Certifying the spin gap of a C₇H₅ anion with one triangle and one pentagon in the Hubbard model

The neutral parent is C₇H₅, with the SMILES [CH2]C1=C2C=C2C=C1. Its seven carbons, numbered in that order, have one π orbital each, and the eight bonds are 1–2–…–7, 2–7 and 3–5. The Hamiltonian is H = −t Σ hᵢⱼ + U Σ nᵢ↑nᵢ↓, where hᵢⱼ = Σσ (c†ᵢσ cⱼσ + h.c.) hops along a bond. Here t = 1 and U = 1.5, so energies are in units of t.

For eight π electrons in this finite lattice model, E(S) is the lowest energy with total spin S. Which spin lies lowest, and by how much?

Bounds are rounded outwards (lower ones down, upper ones up). Gaps and percentages come from the rounded numbers.

The Hückel levels are −2.4877, −1.3236, −0.8851, 0.2500, 0.8574, 1.6567 and 1.9323, so eight free electrons close a shell below a gap of 0.6074. Atom by atom, the frontier orbitals are (0.74, −0.18, −0.30, −0.06, 0.32, 0.28, −0.39) at 0.2500 and (0.19, −0.17, −0.41, 0.75, −0.24, −0.14, 0.36) at 0.8574.

S | multiplets | free electrons | E(S) ≤ (numerical eigenvector)
0 | 490 | −8.89 | −5.529
1 | 588 | −8.29 | −5.360
2 | 140 | −5.74 | −3.368
3 | 7 | −2.49 | −0.987

The trial states suggest Δ = E(1) − E(0) ≈ 0.169, but a positive lower bound on Δ needs a lower bound on E(1) above −5.529. We minimize ⟨H⟩ over moments for which ⟨A†B⟩ is a positive semidefinite matrix, and verify the dual solution in interval arithmetic. The sector enters as ⟨A†Z⟩ = 0 for Z = Σnᵢ − 8 and the total Sᶻ − S and S⁺, which annihilate a multiplet's top state. Rung 0 draws A and B from 1, cᵢσ, nᵢ, nᵢ↑nᵢ↓, cᵢ↑cᵢ↓ and the spins Sᵢ, and each later rung adds a family, all together with adjoints, spin-rotated images and i ↔ j.

rung | added | moments | seconds | E(0) ≥ | E(1) ≥ | Δ ≥ | Δ ≤
0 | – | 161 and 294 | 0.2 | −7.224 | −6.784 | −1.255 | 1.864
1 | nᵢ↓cᵢ↑ on the 7 atoms | 224 and 420 | 0.3 | −5.885 | −5.504 | 0.025 | 0.525
2 | Sᶻᵢcⱼ↑ + S⁻ᵢcⱼ↓ on the 8 bonds | 478 and 964 | 1.6 | −5.633 | −5.414 | 0.115 | 0.273
3 | Sᶻᵢcₖ↑ + S⁻ᵢcₖ↓ on the 9 pairs i, k two bonds apart | 925 and 2029 | 10 | −5.579 | −5.398 | 0.131 | 0.219
4 | nᵢcⱼ↑ on the 8 bonds | 1420 and 3083 | 32 | −5.568 | −5.383 | 0.146 | 0.208
5 | c†c and cc on all 21 pairs (the D, Q and G conditions) | 1812 and 4194 | 64 | −5.550 | −5.372 | 0.157 | 0.190

Rung 1 is the first to prove Δ > 0, and the last bracket is 20% as wide as the expected gap. For the other spins, rung 0 without the condition on S⁺ gives E(S) ≥ −4.244 for all S ≥ 2. So the ground state is a singlet, and these bounds put every other spin at least 0.157 higher. Here the sectors are small enough for verified Cholesky factorizations of H − E. With the numerical eigenvectors they give −5.5293 ≤ E(0) ≤ −5.5292 and −5.3605 ≤ E(1) ≤ −5.3604, so 0.1687 ≤ Δ ≤ 0.1689. The differences of each rung's two lower bounds, 0.381, 0.219, 0.181, 0.185 and 0.178 from rung 1 on, are only estimates. At rung 3, a rotation-invariant mixture with only ⟨S²⟩ ≥ 2 has 925 moments and gives E(1) ≥ −5.566, a loss of 0.168. Keeping Sᶻ = 1 but dropping the condition on S⁺ gives −5.398, with no loss at these digits.

Some uncertified moments at rung 5, beside the trial states', are:

moment | S = 0, optimum | S = 0, trial | S = 1, optimum | S = 1, trial
⟨Sᶻ₁⟩ | 0.000 | 0.000 | 0.346 | 0.347
⟨Sᶻ₂⟩ | 0.000 | 0.000 | −0.013 | −0.014
⟨Sᶻ₃⟩ | 0.000 | 0.000 | 0.118 | 0.118
⟨Sᶻ₄⟩ | 0.000 | 0.000 | 0.330 | 0.331
⟨Sᶻ₅⟩ | 0.000 | 0.000 | 0.070 | 0.069
⟨Sᶻ₆⟩ | 0.000 | 0.000 | 0.012 | 0.010
⟨Sᶻ₇⟩ | 0.000 | 0.000 | 0.138 | 0.138
⟨h₁₂⟩ | 1.148 | 1.148 | 1.063 | 1.065
⟨h₂₃⟩ | 0.987 | 0.983 | 1.101 | 1.104
⟨h₂₇⟩ | 1.079 | 1.089 | 1.004 | 1.004
⟨h₃₄⟩ | 1.433 | 1.457 | 0.672 | 0.670
⟨h₃₅⟩ | 0.504 | 0.494 | 0.991 | 0.996
⟨h₄₅⟩ | 0.935 | 0.941 | 0.754 | 0.751
⟨h₅₆⟩ | 1.371 | 1.382 | 1.228 | 1.231
⟨h₆₇⟩ | 1.097 | 1.095 | 1.251 | 1.256
electrons per orbital at 0.2500 | 1.846 | 1.875 | 1.014 | 1.014
electrons per orbital at 0.8574 | 0.151 | 0.124 | 0.998 | 0.999
electrons per orbital at 1.6567 | 0.048 | 0.041 | 0.033 | 0.030
electrons per orbital at 1.9323 | 0.031 | 0.030 | 0.031 | 0.029

For other values of U the first rungs give these lower bounds on Δ.

U | E(0) ≤ | E(1) ≤ | difference | rung 1 | rung 2 | rung 3
1 | −6.585 | −6.288 | 0.297 | 0.229 | 0.269 | 0.277
2 | −4.547 | −4.476 | 0.071 | −0.163 | −0.013 | 0.011
4 | −1.261 | −1.317 | −0.056 | −0.661 | −0.263 | −0.215
8 | 3.932 | 3.861 | −0.071 | −1.109 | −0.418 | −0.351
16 | 12.722 | 12.668 | −0.054 | −1.354 | −0.492 | −0.396